Temple's inequality by Wick ordering in two dimensions

(a) A particle in two dimensions has H = −∇² + V with V = x⁴/2 + x²y²/5 + y⁴ − x²y/10 + 4x² (ħ²/2m = 1). E₀ is its lowest energy. Enclose E₀ from the mean and variance of H in a Gaussian.
(b) As in (a), with V = x⁴/2 + x²y²/5 + y⁴ − x²y/10 + 4x² + y².
(c) As in (a), with V = x⁴/2 + x²y²/5 + y⁴ − x²y/10 + 4x² + 4y².

Bounds are rounded outwards (lower ones down, upper ones up), and energy variances are rounded up. Gaps and percentages come from the rounded numbers as printed.

(a) The ground state is unchanged by every reversal of coordinates that keeps V; let E₁ be the next such level. With V₀ = 4x² + 9y²/4,
  V − V₀ = (1/2)(x² − y²/20 − 1/4)² + (799/800)(y² − 905/799)² + (1/4)(xy − x/5)² + 6x²/25 − 4195/3196
V₀'s first such excited state is the one that grows as y times its Gaussian, at 2 + 3/2 + 3 = 13/2, so E₁ ≥ 13/2 − 4195/3196 > 51/10 = ρ. If E₁ ≥ ρ, then (H − E₀)(H − ρ) ≥ 0, so a state of mean energy η < ρ and variance σ² gives Temple's bounds η − σ²/(ρ − η) ≤ E₀ ≤ η.

If a Gaussian φ² gives x the variance α, the Wick powers :x²: = x² − α, :x³: = x³ − 3αx and :x⁴: = x⁴ − 6αx² + 3α² are orthogonal, with ⟨(:xⁿ:)²⟩ = n!αⁿ. Mixed powers are their products. In them, the constant term of Hφ/φ is η and the rest gives σ².

Take φ = e^(−x² − y²), with variances (1/4, 1/4). Then
  Hφ/φ = x⁴/2 + x²y²/5 + y⁴ − x²y/10 − 4y² + 4
    = (1/2):x⁴: + (1/5):x²y²: + :y⁴: − (1/10):x²y: + (4/5):x²: − (49/20):y²: − (1/40):y: + 527/160
  σ² = (1/2)²(3/32) + (1/5)²(1/64) + (3/32) + (1/10)²(1/32) + (4/5)²(1/8) + (49/20)²(1/8) + (1/40)²(1/4) ≤ 0.949
with 79% of that from :y²:. So η = 527/160 and E₀ ≥ 527/160 − 0.949/(51/10 − 527/160) > 2.768.

Take φ = e^(−9x²/8 − 3y²/4), with variances (2/9, 1/3). Then
  Hφ/φ = x⁴/2 + x²y²/5 + y⁴ − x²y/10 − 17x²/16 − 9y²/4 + 15/4
    = (1/2):x⁴: + (1/5):x²y²: + :y⁴: − (1/10):x²y: − (79/240):x²: − (37/180):y²: − (1/45):y: + 1147/360
  σ² = (1/2)²(128/2187) + (1/5)²(16/729) + (8/27) + (1/10)²(8/243) + (79/240)²(8/81) + (37/180)²(2/9) + (1/45)²(1/3) ≤ 0.333
with 89% of that from :y⁴:. So η = 1147/360 and E₀ ≥ 1147/360 − 0.333/(51/10 − 1147/360) > 3.012.

So 3.012 ≤ E₀ ≤ 3.187, a gap of 5.5% of the zero-point energy. Numerically (uncertified) E₀ ≈ 3.1622. On the same scale the lower bounds 2.768 and 3.012 miss it by 12% and 4.7%, and the upper bounds 3.294 and 3.187 by 4.2% and 0.78%.

(b) With V₀ = 4x² + 9y²/4,
  V − V₀ = (1/2)(x² − y²/20 − y/10)² + (799/800)(y² − 2y/799 − 600/799)² + x²y²/4 + (783/3196)(y − 2/261)² − 49/87
V₀'s first such excited state is the one that grows as y times its Gaussian, at 2 + 3/2 + 3 = 13/2, so E₁ ≥ 13/2 − 49/87 > 59/10 = ρ.

Take φ = e^(−x² − y²), with variances (1/4, 1/4). Then
  Hφ/φ = x⁴/2 + x²y²/5 + y⁴ − x²y/10 − 3y² + 4
    = (1/2):x⁴: + (1/5):x²y²: + :y⁴: − (1/10):x²y: + (4/5):x²: − (29/20):y²: − (1/40):y: + 567/160
  σ² = (1/2)²(3/32) + (1/5)²(1/64) + (3/32) + (1/10)²(1/32) + (4/5)²(1/8) + (29/20)²(1/8) + (1/40)²(1/4) ≤ 0.462
with 57% of that from :y²:. So η = 567/160 and E₀ ≥ 567/160 − 0.462/(59/10 − 567/160) > 3.347.

Take φ = e^(−9x²/8 − 7y²/8), with variances (2/9, 2/7). Then
  Hφ/φ = x⁴/2 + x²y²/5 + y⁴ − x²y/10 − 17x²/16 − 33y²/16 + 4
    = (1/2):x⁴: + (1/5):x²y²: + :y⁴: − (1/10):x²y: − (569/1680):x²: − (1531/5040):y²: − (1/45):y: + 23194/6615
  σ² = (1/2)²(128/2187) + (1/5)²(64/3969) + (384/2401) + (1/10)²(16/567) + (569/1680)²(8/81) + (1531/5040)²(8/49) + (1/45)²(2/7) ≤ 0.203
with 79% of that from :y⁴:. So η = 23194/6615 and E₀ ≥ 23194/6615 − 0.203/(59/10 − 23194/6615) > 3.421.

So 3.421 ≤ E₀ ≤ 3.507, a gap of 2.5% of the zero-point energy. Numerically (uncertified) E₀ ≈ 3.4917. On the same scale the lower bounds 3.347 and 3.421 miss it by 4.1% and 2.0%, and the upper bounds 3.544 and 3.507 by 1.5% and 0.44%.

(c) With V₀ = 4x² + 25y²/4,
  V − V₀ = (1/2)(x² + y²/5 − y/10 − 1/4)² + (49/50)(y² + y/98 − 5/4)² + x²/4 + 12y²/49 − 25/16
V₀'s first such excited state is the one that grows as y times its Gaussian, at 2 + 5/2 + 5 = 19/2, so E₁ ≥ 19/2 − 25/16 > 79/10 = ρ.

Take φ = e^(−x² − 5y²/4), with variances (1/4, 1/5). Then
  Hφ/φ = x⁴/2 + x²y²/5 + y⁴ − x²y/10 − 9y²/4 + 9/2
    = (1/2):x⁴: + (1/5):x²y²: + :y⁴: − (1/10):x²y: + (79/100):x²: − :y²: − (1/40):y: + 3419/800
  σ² = (1/2)²(3/32) + (1/5)²(1/100) + (24/625) + (1/10)²(1/40) + (79/100)²(1/8) + (2/25) + (1/40)²(1/5) ≤ 0.221
with 36% of that from :y²:. So η = 3419/800 and E₀ ≥ 3419/800 − 0.221/(79/10 − 3419/800) > 4.2128.

Take φ = e^(−9x²/8 − 7y²/6), with variances (2/9, 3/14). Then
  Hφ/φ = x⁴/2 + x²y²/5 + y⁴ − x²y/10 − 17x²/16 − 13y²/9 + 55/12
    = (1/2):x⁴: + (1/5):x²y²: + :y⁴: − (1/10):x²y: − (593/1680):x²: − (4/35):y²: − (1/45):y: + 225389/52920
  σ² = (1/2)²(128/2187) + (1/5)²(4/441) + (243/4802) + (1/10)²(4/189) + (593/1680)²(8/81) + (4/35)²(9/98) + (1/45)²(3/14) ≤ 0.0795
with 64% of that from :y⁴:. So η = 225389/52920 and E₀ ≥ 225389/52920 − 0.0795/(79/10 − 225389/52920) > 4.2372.

So 4.2372 ≤ E₀ ≤ 4.2591, a gap of 0.51% of the zero-point energy. Numerically (uncertified) E₀ ≈ 4.25420. On the same scale the lower bounds 4.2128 and 4.2372 miss it by 0.97% and 0.40%, and the upper bounds 4.2738 and 4.2591 by 0.46% and 0.12%.